Is there a gap in a qutrit chain with the moves 01 ↔ 20 and 12 ↔ 21?

Each site of an infinite chain has the states |0⟩, |1⟩, |2⟩, and H = Σhᵢ, where hᵢ acts on 2 consecutive sites as P₁ + 3P₂ + (1/2)P₃, with orthogonal projectors on
P₁: |01⟩ − 2|20⟩
P₂: 2|12⟩ − |21⟩
P₃: the span of |02⟩, |11⟩, |22⟩
Bound Δ, the infimum of the positive spectrum over all finite defects and domain walls between zero-energy states.

All bounds are rounded outwards (lower ones down, upper ones up). The percentage width comes from the printed bounds.

The moves conserve the count N(1) + N(2). Up to period 3, the repeating pattern on which no term acts is 0.

Upper bounds. H maps a finite defect in such patterns only to other shapes and positions of it, and any positive level among these is at least Δ. A search of hundreds of defects for low levels gave these examples:
- …000 11 000…, …000 201 000… and …000 22 000… form a closed class, which stays in place. On it 10H = [[7,−4,0], [−4,15,−4], [0,−4,18]]. Here the lowest level is at most 0.5143, a root of 100x³ − 400x² + 469x − 149.
- …000 102 000…, …000 2002 000…, …000 1001 000… and …000 20001 000… form a closed class, which stays in place. On it 10H = [[15,−4,−4,0], [−4,26,0,−4], [−4,0,4,−4], [0,−4,−4,15]]. Here the lowest level is (15 − √185)/10 ≤ 0.1399.
- …000 1 000… and …000 2 000… form a closed class, which stays in place. On it 10H = [[2,−4], [−4,13]]. Here the lowest level is (15 − √185)/20 ≤ 0.0699265.

On 3 sites, h₁+h₂ splits the strings on which it acts into connected classes:
001 020: [[2,−4], [−4,13]]/10, characteristic polynomial 10x² − 15x + 1, eigenvalues (15 − √185)/20, (15 + √185)/20
002 (and 2 more with this spectrum): 1/2
010 200: [[1,−2], [−2,4]]/5, eigenvalues 0, 1
011 201 220: [[7,−4,0], [−4,10,−4], [0,−4,13]]/10, characteristic polynomial (x − 1)(100x² − 200x + 59), eigenvalues (10 − √41)/10, 1, (10 + √41)/10
012 021 202: [[26,−12,−4], [−12,11,0], [−4,0,13]]/10, characteristic polynomial 100x³ − 500x² + 607x − 167, eigenvalues 0.391, 1.28, 3.33
022 (and 2 more with this spectrum): 1
101 120 210: [[1,−2,0], [−2,16,−6], [0,−6,3]]/5, characteristic polynomial x(25x² − 100x + 27), eigenvalues 0, (10 − √73)/5, (10 + √73)/5
112 121 211 (and 1 more with this spectrum): [[29,−12,0], [−12,30,−12], [0,−12,11]]/10, characteristic polynomial 100x³ − 700x² + 1231x − 381, eigenvalues 0.392, 2.21, 4.40

A short certificate, checked exactly, is M = 0.463{h₁,h₂} + 0.537{h₂,h₃} + {h₁,h₃} + ΣᵢΣ_P aᵢ(P) g(P) Pᵢ ≥ 0, where h = Σg(P) P:
projector | g | a₁, a₂, a₃ | g − Σa
P₁ | 1 | 0.038, 0.426, 0.506 | 0.03
P₂ | 3 | 0.969, 1.666, 0.335 | 0.03
P₃ | 1/2 | 0.202, 0.228, 0.04 | 0.03
The anticommutators have total weight 1 at each distance up to 2, as in H², and farther terms commute and have products ≥ 0. So the translates of M add up to at most H² − 0.03H, and Δ ≥ 0.03.

Lower bounds. Let εₘ be the least nonzero level of m consecutive terms with open ends. Terms more than 1 apart commute, so their products are ≥ 0, and ‖h‖ ≤ 3. Squaring the block and adding its translates, as Knabe did, then gives Δ ≥ (mεₘ − 3)/(m − 1), which no length below makes positive. More flexibly, a semidefinite program makes Σᵢⱼhᵢhⱼ/(m − |i − j|) − γΣhᵢ/m + Y⊗1 − 1⊗Y ≥ 0 on the block, where Y acts on the excited states of m − 1 terms, within each class of strings that they connect. Over all translates Y cancels and only distant products are missing, so H² ≥ γH and Δ ≥ γ.
m | largest matrix | εₘ ≥ | in the class of | unknowns in Y | γ | seconds
2 | 3 | 0.0699 | 001 | 5 | 0.0699264 | 0.06
3 | 6 | 0.0699 | 0001 | – | not run | 0.03
4 | 10 | 0.0699 | 00001 | – | not run | 0.07
5 | 20 | 0.0699 | 000001 | – | not run | 0.1
6 | 35 | 0.0699 | 0000001 | – | not run | 0.3
7 | 70 | 0.0699 | 00000001 | – | not run | 0.8
8 | 126 | 0.0699 | 000000001 | – | not run | 2

What mattered at m = 2. Each version of that inequality is limited by a worst block state (uncertified), whose products at distance 0, 1, … add up to about the best γ, in units of its energy. With Y = 0 it has 33, 67% of its energy on successive terms, whereas Y forces equal shares.
version | % of its energy in the leading parts of h | products by distance | γ
Y = 0 | P₁: 67, P₂: 33 | 1.661, −2.607 | none
full | P₃: 68, P₁: 32 | 0.6581, −0.5882 | 0.0699264

So 0.0699264 ≤ Δ ≤ 0.0699265, a width of under 0.001% of the upper bound.